Contact forces on a line: energy bounds for ABC with masses 1 : 3 : 3

Particles on a continuous line, at zero total momentum, have H = Σpᵢ²/2mᵢ − Σgᵢⱼ δ(xᵢ − xⱼ), with ħ = 1, masses m_A = 1, m_B = 3 and m_C = 3, and couplings g_AC = 4, g_BC = 1 and g_AB = 1, 2 or 5. Bound the bottom E of the spectrum of ABC, and test its stability.

Bounds given as decimals are rounded outwards (lower ones down, upper ones up), and decimal values of ε down. Percentages come from the printed numbers.

Pairs. If the kinetic energy is shared out as Σaᵢⱼpᵢⱼ², with pᵢⱼ conjugate to xᵢ − xⱼ, each attractive pair contributes at least −g²/4a. With μ the reduced mass, the naive a = 1/(4μ) drops the pairs' overall motion, and Hall and Post's a = (mᵢ + mⱼ)/(2μΣm) does not. Their optimized version also mixes spectators' momenta into each pᵢⱼ (particles are numbered alphabetically). Percentages are gaps to the best upper bound, relative to its size.
For g_AB = 1, the attractive pairs AB, AC and BC get a = (1/3, 1/3, 1/6) and E ≥ −3/4 − 12 − 3/2 = −57/4 (72%), or a = (8/21, 8/21, 2/7) and E ≥ −21/32 − 21/2 − 7/8 = −385/32 (46%). With p₁₂ = (p₁ − p₂)/2 + (1/7)p₃, p₁₃ = (p₁ − p₃)/2 − (3/14)p₂ and p₂₃ = (p₂ − p₃)/2 − (7/22)p₁, the shares can be a = (0.2145, 0.6329, 0.1930), rounded down, and E ≥ −8.781 (6.3%).
For g_AB = 2, the attractive pairs AB, AC and BC get a = (1/3, 1/3, 1/6) and E ≥ −3 − 12 − 3/2 = −33/2 (60%), or a = (8/21, 8/21, 2/7) and E ≥ −21/8 − 21/2 − 7/8 = −14 (36%). With p₁₂ = (p₁ − p₂)/2 + (1/20)p₃, p₁₃ = (p₁ − p₃)/2 − (1/7)p₂ and p₂₃ = (p₂ − p₃)/2 − (3/16)p₁, the shares can be a = (0.3552, 0.5799, 0.1519), rounded down, and E ≥ −11.36 (10%).
For g_AB = 5, the attractive pairs AB, AC and BC get a = (1/3, 1/3, 1/6) and E ≥ −75/4 − 12 − 3/2 = −129/4 (58%), or a = (8/21, 8/21, 2/7) and E ≥ −525/32 − 21/2 − 7/8 = −889/32 (36%). With p₁₂ = (p₁ − p₂)/2 − (1/18)p₃, p₁₃ = (p₁ − p₃)/2 and p₂₃ = (p₂ − p₃)/2 + (1/18)p₁, the shares can be a = (0.5272, 0.4694, 0.1118), rounded down, and E ≥ −22.62 (11%).

Orderings. Cut space into the orderings of the particles, and split each contact's g into shares y and y′ for the two orderings that meet there. In one ordering, give the particles numbers u that step up by y from left to right. Completing the squares |∂ᵢΨ + 2mᵢuᵢΨ|², with Σmu shifted to 0, absorbs those shares and leaves the energy ε = −2[Σmu² − (Σmu)²/Σm], so E ≥ min ε. One choice is y = g/2. Another is Barta's, 2mᵢuᵢ = −∂ᵢ ln ψ for ψ = exp(−Σκᵢⱼ|xᵢ − xⱼ|) with κ = μg, and then ε is ψ's local energy. Mirror images are counted together.
For g_AB = 1, κ = 3/4 (AB), 3 (AC) and 3/2 (BC).
ordering | ε for y = g/2 | 2mu from ψ | its ε
ABC | −12/7 | −15/4, −3/4, 9/2 | −21/2
ACB | −66/7 | −15/4, 3/2, 9/4 | −33/4
BAC | −138/7 | −9/4, −9/4, 9/2 | −27/4
Halving is limited by BAC, where u = (0, 1/2, 5/2) and E ≥ −2[19 − 8²/7] = −138/7 (139%). Barta's choice is limited by ABC, and gives E ≥ −21/2 (27%).
For g_AB = 2, κ = 3/2 (AB), 3 (AC) and 3/2 (BC).
ordering | ε for y = g/2 | 2mu from ψ | its ε
ABC | −24/7 | −9/2, 0, 9/2 | −27/2
ACB | −66/7 | −9/2, 3/2, 3 | −12
BAC | −192/7 | −3, −3/2, 9/2 | −6
Halving is limited by BAC, where u = (0, 1, 3) and E ≥ −2[28 − 10²/7] = −192/7 (166%). Barta's choice is limited by ABC, and gives E ≥ −27/2 (31%).
For g_AB = 5, κ = 15/4 (AB), 3 (AC) and 3/2 (BC).
ordering | ε for y = g/2 | 2mu from ψ | its ε
ABC | −96/7 | −27/4, 9/4, 9/2 | −27
ACB | −66/7 | −27/4, 3/2, 21/4 | −111/4
BAC | −426/7 | −21/4, 3/4, 9/2 | −33/4
Halving is limited by BAC, where u = (0, 5/2, 9/2) and E ≥ −2[67 − 16²/7] = −426/7 (198%). Barta's choice is limited by ACB, and gives E ≥ −111/4 (36%).

Best shares. Maximizing min ε, with y + y′ ≥ g at each contact, is a convex problem, whose solution is rounded here. The last column compares its multipliers with the orderings' probabilities in the best one-term trial state, each rounded so that they add up to 1. For g_AB = 1:
ordering | y | ε | probability
ABC | 1.574, 0.763 | −8.302 | 0.274 / 0.236
ACB | 2.06, 0.237 | −8.305 | 0.422 / 0.427
BAC | −0.574, 1.94 | −8.307 | 0.304 / 0.337
So E ≥ −8.307, and with six decimals in y, E ≥ −8.305 (0.50%, 0.05 s).
For g_AB = 2:
ordering | y | ε | probability
ABC | 1.99, 0.65 | −10.46 | 0.318 / 0.278
ACB | 2.26, 0.35 | −10.54 | 0.402 / 0.389
BAC | 0.01, 1.74 | −10.48 | 0.280 / 0.333
So E ≥ −10.54, and with six decimals in y, E ≥ −10.50 (1.6%, 0.01 s).
For g_AB = 5:
ordering | y | ε | probability
ABC | 3.24, 0.43 | −21.02 | 0.380 / 0.348
ACB | 3.13, 0.57 | −20.97 | 0.348 / 0.304
BAC | 1.76, 0.87 | −21.10 | 0.272 / 0.348
So E ≥ −21.10, and with six decimals in y, E ≥ −21.02 (3.0%, 0.01 s).

Upper bounds. The state exp(−Σ c × gap between neighbours) is continuous if each rate c depends only on the two groups that the gap separates, and an ordering then has weight Π1/c, as does its mirror image.
For g_AB = 1, ψ has c = 15/4 (A|BC), 9/4 (B|AC) and 9/2 (C|AB), and the weighted mean of its ε gives E ≤ −459/56. Rates (3.7, 2.6, 4.7) give −8.239, and a sum of six such terms gives −8.264 (0.7 s).
For g_AB = 2, ψ has c = 9/2 (A|BC), 3 (B|AC) and 9/2 (C|AB), and the weighted mean of its ε gives E ≤ −81/8. Rates (4.2, 3.5, 4.9) give −10.27, and a sum of six such terms gives −10.33 (0.9 s).
For g_AB = 5, ψ has c = 27/4 (A|BC), 21/4 (B|AC) and 9/2 (C|AB), and the weighted mean of its ε gives E ≤ −1719/88. Rates (6.2, 6.2, 5.4) give −20.16, and a sum of six such terms gives −20.41 (0.9 s).

Result. The same method bounds the fragments, whose energies are the break-up thresholds. For g_AB = 1, −8.305 ≤ E ≤ −8.264. The thresholds obey E(AC) ≥ −6, E(BC) ≥ −3/4 and E(AB) ≥ −3/8, so ABC is stable by at least 2.2. For g_AB = 2, −10.50 ≤ E ≤ −10.33. The thresholds obey E(AC) ≥ −6, E(AB) ≥ −3/2 and E(BC) ≥ −3/4, so ABC is stable by at least 4.3. For g_AB = 5, −21.02 ≤ E ≤ −20.41. The thresholds obey E(AB) ≥ −75/8, E(AC) ≥ −6 and E(BC) ≥ −3/4, so ABC is stable by at least 11.